Temple's inequality for a lattice exciton on a star with three arms

The bonds ⟨ij⟩ are 1–2, 1–3, 1–4. An electron hops with amplitude −t and a hole with −t′. They have energy U on the same site and V on bonded sites. Enclose the lowest eigenvalue E₀ for
  (a) t = 2; t′ = 1; U = −8; V = 0
  (b) t = 1; t′ = 4; U = −2; V = 0
  (c) t = 1; t′ = 3; U = −12; V = −2

Bounds on energies and overlaps are rounded outwards (lower ones down, upper ones up). Percentages come from the rounded numbers as printed.

(a) Let ψ depend on the particles' sites, in the order named. No off-diagonal element is positive, so by Perron–Frobenius some ground state is nonnegative and has every symmetry. Up to the site permutations (2 3 4) and (2 3), the amplitudes (with their weights) are ψ₁ on [1,1] (1), ψ₂ on [1,2] (3), ψ₃ on [2,1] (3), ψ₄ on [2,2] (3), ψ₅ on [2,3] (6). The weight w counts the configurations that share an amplitude. H is symmetric for the squared norm Σ wψ², and ⟨H⟩ = Σ wψ(Hψ)/Σ wψ². On the amplitudes, H acts as
  (Hψ)₁ = −8ψ₁ − 3ψ₂ − 6ψ₃
  (Hψ)₂ = −ψ₁ − 2ψ₄ − 4ψ₅
  (Hψ)₃ = −2ψ₁ − ψ₄ − 2ψ₅
  (Hψ)₄ = −2ψ₂ − ψ₃ − 8ψ₄
  (Hψ)₅ = −2ψ₂ − ψ₃

Delete row and column 1. What is left maps (2, 1, 5, 1) to (−14, −7, −45, −5), so none of its levels is below the smallest entry-by-entry ratio of the second vector to the first (Barta). By interlacing, the second level of these equations is at least β = −9. Then ⟨(H − E₀)(H − β)⟩ ≥ 0 gives E₀ ≥ ⟨H⟩ − σ²/(β − ⟨H⟩), for a state of variance σ² with ⟨H⟩ < β (Temple), while E₀ ≤ ⟨H⟩.

ψ = (4, 1, 1, 1, 0) has Hψ = (−41, −6, −9, −11, −3), and
  ⟨ψ|ψ⟩ = 16 + 3 + 3 + 3 = 25
  ⟨ψ|Hψ⟩ = −164 − 18 − 27 − 33 = −242
  ⟨Hψ|Hψ⟩ = 1681 + 108 + 243 + 363 + 54 = 2449
So ⟨H⟩ = −242/25 = −9.68 and σ² = 2449/25 − (242/25)² = 4.2576. In terms of the three sums, Temple's bound is (β⟨ψ|Hψ⟩ − ⟨Hψ|Hψ⟩)/(β⟨ψ|ψ⟩ − ⟨ψ|Hψ⟩), so E₀ ≥ [−9·(−242) − 2449]/[−9·25 + 242] = −271/17 ≥ −15.9412.

ψ = (16, 3, 4, 5, 1) has Hψ = (−161, −30, −39, −50, −10), and
  ⟨ψ|ψ⟩ = 256 + 27 + 48 + 75 + 6 = 412
  ⟨ψ|Hψ⟩ = −2576 − 270 − 468 − 750 − 60 = −4124
  ⟨Hψ|Hψ⟩ = 25921 + 2700 + 4563 + 7500 + 600 = 41284
So ⟨H⟩ = −4124/412 = −1031/103 ≤ −10.0097 and σ² = 41284/412 − (4124/412)² ≈ 0.0096. Then E₀ ≥ [−9·(−4124) − 41284]/[−9·412 + 4124] = −521/52 ≥ −10.0193. This state's squared overlap with the ground state is at least (β − ⟨H⟩)/(β − E₀) (Eckart), and so by the lower bound at least 0.990.

Hence −10.0193 ≤ E₀ ≤ −10.0097, a gap of 0.48% of the trial energy's depth below the best unsymmetrized configuration (at −8). Numerically (uncertified) E₀ ≈ −10.01068, so the lower bound has 90% of the slack.

(b) Now
  (Hψ)₁ = −2ψ₁ − 12ψ₂ − 3ψ₃
  (Hψ)₂ = −4ψ₁ − ψ₄ − 2ψ₅
  (Hψ)₃ = −ψ₁ − 4ψ₄ − 8ψ₅
  (Hψ)₄ = −ψ₂ − 4ψ₃ − 2ψ₄
  (Hψ)₅ = −ψ₂ − 4ψ₃

Delete row and column 2. What is left maps (2, 4, 3, 2) to (−16, −30, −22, −16), so β = −8.

ψ = (4, 2, 2, 1, 1) has Hψ = (−38, −19, −16, −12, −10), and
  ⟨ψ|ψ⟩ = 16 + 12 + 12 + 3 + 6 = 49
  ⟨ψ|Hψ⟩ = −152 − 114 − 96 − 36 − 60 = −458
  ⟨Hψ|Hψ⟩ = 1444 + 1083 + 768 + 432 + 600 = 4327
So ⟨H⟩ = −458/49 ≤ −9.3469 and σ² = 4327/49 − (458/49)² ≈ 0.9409. Then E₀ ≥ [−8·(−458) − 4327]/[−8·49 + 458] = −221/22 ≥ −10.0455.

ψ = (16, 8, 7, 5, 4) has Hψ = (−149, −77, −68, −46, −36), and
  ⟨ψ|ψ⟩ = 256 + 192 + 147 + 75 + 96 = 766
  ⟨ψ|Hψ⟩ = −2384 − 1848 − 1428 − 690 − 864 = −7214
  ⟨Hψ|Hψ⟩ = 22201 + 17787 + 13872 + 6348 + 7776 = 67984
So ⟨H⟩ = −7214/766 = −3607/383 ≤ −9.4177 and σ² = 67984/766 − (7214/766)² ≈ 0.0579. Then E₀ ≥ [−8·(−7214) − 67984]/[−8·766 + 7214] = −1712/181 ≥ −9.4586. This state's squared overlap with the ground state is at least 0.971.

Hence −9.4586 ≤ E₀ ≤ −9.4177, a gap of 0.55% of the trial energy's depth below the best unsymmetrized configuration (at −2). Numerically E₀ ≈ −9.4213, so the lower bound has 91% of the slack.

(c) Now
  (Hψ)₁ = −12ψ₁ − 9ψ₂ − 3ψ₃
  (Hψ)₂ = −3ψ₁ − 2ψ₂ − ψ₄ − 2ψ₅
  (Hψ)₃ = −ψ₁ − 2ψ₃ − 3ψ₄ − 6ψ₅
  (Hψ)₄ = −ψ₂ − 3ψ₃ − 12ψ₄
  (Hψ)₅ = −ψ₂ − 3ψ₃

Delete row and column 1. What is left maps (1, 2, 5, 1) to (−9, −25, −67, −7), so β = −67/5.

ψ = (4, 1, 1, 1, 0) has Hψ = (−60, −15, −9, −16, −4), and
  ⟨ψ|ψ⟩ = 16 + 3 + 3 + 3 = 25
  ⟨ψ|Hψ⟩ = −240 − 45 − 27 − 48 = −360
  ⟨Hψ|Hψ⟩ = 3600 + 675 + 243 + 768 + 96 = 5382
So ⟨H⟩ = −360/25 = −72/5 = −14.4 and σ² = 5382/25 − (360/25)² = 7.92. Then E₀ ≥ [−(67/5)·(−360) − 5382]/[−(67/5)·25 + 360] = −22.32.

ψ = (16, 4, 3, 4, 1) has Hψ = (−237, −62, −40, −61, −13), and
  ⟨ψ|ψ⟩ = 256 + 48 + 27 + 48 + 6 = 385
  ⟨ψ|Hψ⟩ = −3792 − 744 − 360 − 732 − 78 = −5706
  ⟨Hψ|Hψ⟩ = 56169 + 11532 + 4800 + 11163 + 1014 = 84678
So ⟨H⟩ = −5706/385 ≤ −14.8207 and σ² = 84678/385 − (5706/385)² ≈ 0.2874. Then E₀ ≥ [−(67/5)·(−5706) − 84678]/[−(67/5)·385 + 5706] ≥ −15.0231. This state's squared overlap with the ground state is at least 0.875.

Hence −15.0231 ≤ E₀ ≤ −14.8207, a gap of 7.2% of the trial energy's depth below the best unsymmetrized configuration (at −12). Numerically E₀ ≈ −14.8468, so the lower bound has 87% of the slack.